An exciton in a polarizable monolayer in a magnetic field

The Rytova–Keldysh attraction with screening length r₀ = 5 is v = ∫₀^∞ e^(−t) dt/√(r² + 25t²). In excitonic units the relative motion in the continuum plane has H = −½∇² + V, with V = −v + 0.0002r² for equal masses and zero pseudomomentum in a field B = 0.04. Enclose E, the lowest level with angular momentum m = 3.

Bounds are rounded outwards (lower ones down, upper ones up), and coefficients so as to lower each tangent and raise the parabola. Gaps and percentages come from the printed numbers.

On radial functions, with measure r dr, H = −½(d²/dr² + (1/r)d/dr) + 4.5/r² + V. Near 0, v ≈ 0.2 ln(5.615/r) + 0.04r, and far out v ≈ 1/r − 25/r³. Since V ≥ −1/r, the Coulomb level with no nodes, n = 7/2, gives E ≥ −1²/(2·3.5²) = −2/49. V is convex in 1/r, so it lies above its tangent at r = 10, 0.0455 − 1.137/r. Hence E ≥ 0.0455 − 1.137²/(2·3.5²) ≥ −0.0073. V is concave in r², so it lies below the parabola −0.108 + 0.0004263r² that touches at r = 12. Its frequency is ω = √0.0008526, so E ≤ −0.108 + 4ω ≤ 0.0088.

The positive function ψ = r³ (r + 55)^(71.5) exp(−1.43r) has
  Hψ/ψ = V − 1.02245 + 0.455/r + 106.795/(r + 55) − 2520.375/(r + 55)².
Interval arithmetic shows that this exceeds 0.0011 everywhere, so by Barta's theorem E does too.
Some values, each from the unrounded v:
r | r·v | V | tangent | parabola | Hψ/ψ
0.3 | 0.179 | −0.597 | −3.74 | −0.108 | 1.00
1 | 0.379 | −0.379 | −1.09 | −0.108 | 0.157
3 | 0.637 | −0.210 | −0.334 | −0.104 | 0.0109
6 | 0.793 | −0.125 | −0.144 | −0.0927 | 0.00189
8 | 0.846 | −0.0929 | −0.0966 | −0.0807 | 0.00162
10 | 0.881 | −0.0681 | −0.0682 | −0.0654 | 0.00140
20 | 0.955 | 0.0323 | −0.0114 | 0.0625 | 0.00843
30 | 0.977 | 0.147 | 0.00760 | 0.276 | 0.0477
60 | 0.993 | 0.703 | 0.0266 | 1.43 | 0.427

Temple's E ≥ ⟨H⟩ − variance/(ρ − ⟨H⟩) needs a floor ρ under all but one level of m = 3. The tangent at r = 13, with n = 9/2, gives 0.0925 − 1.68²/(2·4.5²) ≥ 0.0228. Counting nodes in a staircase below V gives ρ = 0.0477. The trial φ = r³ (1 + 0.43r)exp(−0.43r) has Hφ = r³ (0.7396 − 0.0397535r)exp(−0.43r) + Vφ, so ⟨H⟩ ≈ 0.061633 − 0.086561 + 0.027763 = 0.002835, the first term being kinetic, with variance 1.06e-4. Subtracting 1.06e-4/0.0449 gives E ≥ 0.0004.

Lehmann's and Ritz's bounds from r³ (1 + αr)exp(−αr), with a geometric sequence of α chosen afresh in each row. The moments (uncertified) are Ritz's, and the variance is that of the mixture with the highest Temple bound. Gaps are relative to the last ⟨v⟩.
functions | first α | ratio | ⟨r⟩ | ⟨v⟩ | variance | lower | upper | gap/⟨v⟩ | seconds, given the α
1 | 0.43 | – | 11.2 | 0.0866 | 1.1e-4 | 0.0004 | 0.0029 | 0.029 | 0.007
2 | 0.46 | 1.3 | 11.2 | 0.0856 | 3.8e-5 | 0.00139 | 0.00223 | 0.0097 | 0.007
3 | 0.33 | 1.3 | 11.1 | 0.0861 | 2.0e-5 | 0.00162 | 0.00194 | 0.0037 | 0.008
5 | 0.4 | 1.2 | 11.0 | 0.0863 | 5.7e-6 | 0.001800 | 0.001839 | 4.5e-4 | 0.01
8 | 0.3 | 1.2 | 11.0 | 0.0863 | 3.4e-7 | 0.0018200 | 0.0018258 | 6.7e-5 | 0.02
12 | 0.2 | 1.2 | 11.0 | 0.0863 | 6.4e-9 | 0.00182491 | 0.00182505 | 1.6e-6 | 0.02
17 | 0.2 | 1.2 | 11.0 | 0.0863 | 2.1e-9 | 0.001824994 | 0.001825038 | 5.1e-7 | 0.03

So 0.001824994 ≤ E ≤ 0.001825038. Half of the variance comes from r < 12 with one function, and from r < 33 with 17. Relative to ⟨v⟩, the earlier lower bounds fall short of the best upper one by 49% (Coulomb), 11% (tangent) and 0.84% (Barta).

Varying B:
B | tangent | parabola | lower | upper
0.014 | −0.03008 | −0.021 | −0.027214 | −0.027213
0.028 | −0.01929 | −0.0064 | −0.013046 | −0.013043
0.04 | −0.0073 | 0.0088 | 0.001824 | 0.001826
0.056 | 0.0109 | 0.0311 | 0.023861 | 0.023863
0.112 | 0.0841 | 0.119 | 0.110975 | 0.110978